Completing the square for a hindered plane rotor

(a) A plane rotor has H = −d²/dθ² + V with V = (1/4) cos θ + 4 cos 2θ, on 2π-periodic functions and in units of its rotational constant. E₀ is its lowest energy. Bound E₀ from below by factorizing H, and from above by a trial state.
(b) As in (a), with V = (1/4) cos θ + 9 cos 2θ.

Bounds are rounded outwards (lower ones down, upper ones up). Gaps, and the percentages by which bounds miss, come from the rounded numbers as printed.

(a) The ground state has no node, so work among states even in θ. With c = cos θ ∈ [−1, 1], V = 8c² + c/4 − 4.

For real W(θ), integrating ‖ψ′ + Wψ‖² by parts gives H = A†A + U, with A = d/dθ + W and U = V + W′ − W². As A†A ≥ 0, E₀ ≥ inf U, and a number lies under U if the difference can be written with no negative term.

With W = ac sin θ, U = a²c⁴ + (−a² + 2a + 8)c² + c/4 − a − 4, and inf U is largest near a = −2.23. For W = −(9c/4) sin θ,
  W′ = 9/4 − 9c²/2 and W² = 81c²/16 − 81c⁴/16
  U = 81c⁴/16 − 25c²/16 + c/4 − 7/4
  U + 2 = 81c⁴/16 − 25c²/16 + c/4 + 1/4 = (81/16)(c² − 1/5)² + (37/80)(c + 10/37)² + 203/14800 ≥ 0
so E₀ ≥ −2.

Upper bound. The mean energy of any trial state is at least E₀. Take ψ = 1 − c/2, so that ψ′ = (1/2) sin θ. Averaging over the normalized measure, ⟨cⁿ⁺²⟩/⟨cⁿ⟩ = (n + 1)/(n + 2) and odd moments vanish, so ⟨c²⟩ = 1/2 and ⟨c⁴⟩ = 3/8. Then
  norm = ⟨c²/4 − c + 1⟩ = 1/8 + 1 = 9/8
  kinetic = ⟨−c²/4 + 1/4⟩ = −1/8 + 1/4 = 1/8
  potential = ⟨2c⁴ − 127c³/16 + 27c²/4 + 17c/4 − 4⟩ = 3/4 + 27/8 − 4 = 1/8
and E₀ ≤ (1/8 + 1/8)/(9/8) = 2/9 < 0.23.

A more flexible state does better. Take ψ = 1 − 4c²/5, so that ψ′ = (8c/5) sin θ. With ⟨c⁶⟩ = 5/16 as well,
  norm = ⟨16c⁴/25 − 8c²/5 + 1⟩ = 6/25 − 4/5 + 1 = 11/25
  kinetic = ⟨−64c⁴/25 + 64c²/25⟩ = −24/25 + 32/25 = 8/25
  potential = ⟨128c⁶/25 + 4c⁵/25 − 384c⁴/25 − 2c³/5 + 72c²/5 + c/4 − 4⟩ = 8/5 − 144/25 + 36/5 − 4 = −24/25
and E₀ ≤ (8/25 − 24/25)/(11/25) = −16/11 < −1.45.

So −2.00 ≤ E₀ ≤ −1.45, a gap of 22% of the zero-point energy (2.48). Numerically (uncertified) E₀ ≈ −1.517. On the same scale the lower bound misses it by 19%, and the upper bounds 0.23 and −1.45 by 70% and 2.7%. In the numerical state, ⟨A†A⟩ makes up 16% of E₀ + 2 and ⟨U + 2⟩ the other 84%.

(b) With c = cos θ ∈ [−1, 1], V = 18c² + c/4 − 9.

With W = ac sin θ, U = a²c⁴ + (−a² + 2a + 18)c² + c/4 − a − 9, and inf U is largest near a = −3.67. For W = −(7c/2) sin θ,
  W′ = 7/2 − 7c² and W² = 49c²/4 − 49c⁴/4
  U = 49c⁴/4 − 5c²/4 + c/4 − 11/2
  U + 45/8 = 49c⁴/4 − 5c²/4 + c/4 + 1/8 = (49/4)(c² − 1/16)² + (9/32)(c + 4/9)² + 199/9216 ≥ 0
so E₀ ≥ −45/8 > −5.63.

Upper bound. Take ψ = 1 − c, so that ψ′ = sin θ. Averaging over the normalized measure, ⟨cⁿ⁺²⟩/⟨cⁿ⟩ = (n + 1)/(n + 2) and odd moments vanish, so ⟨c²⟩ = 1/2 and ⟨c⁴⟩ = 3/8. Then
  norm = ⟨c² − 2c + 1⟩ = 1/2 + 1 = 3/2
  kinetic = ⟨−c² + 1⟩ = −1/2 + 1 = 1/2
  potential = ⟨18c⁴ − 143c³/4 + 17c²/2 + 73c/4 − 9⟩ = 27/4 + 17/4 − 9 = 2
and E₀ ≤ (1/2 + 2)/(3/2) = 5/3 < 1.67.

A more flexible state does better. Take ψ = 1 − c², so that ψ′ = 2c sin θ. With ⟨c⁶⟩ = 5/16 as well,
  norm = ⟨c⁴ − 2c² + 1⟩ = 3/8 − 1 + 1 = 3/8
  kinetic = ⟨−4c⁴ + 4c²⟩ = −3/2 + 2 = 1/2
  potential = ⟨18c⁶ + c⁵/4 − 45c⁴ − c³/2 + 36c² + c/4 − 9⟩ = 45/8 − 135/8 + 18 − 9 = −9/4
and E₀ ≤ (1/2 − 9/4)/(3/8) = −14/3 < −4.66.

So −5.63 ≤ E₀ ≤ −4.66, a gap of 24% of the zero-point energy (3.97). Numerically (uncertified) E₀ ≈ −5.034. On the same scale the lower bound misses it by 15%, and the upper bounds 1.67 and −4.66 by 169% and 9.4%. In the numerical state, ⟨A†A⟩ makes up 25% of E₀ + 45/8 and ⟨U + 45/8⟩ the other 75%.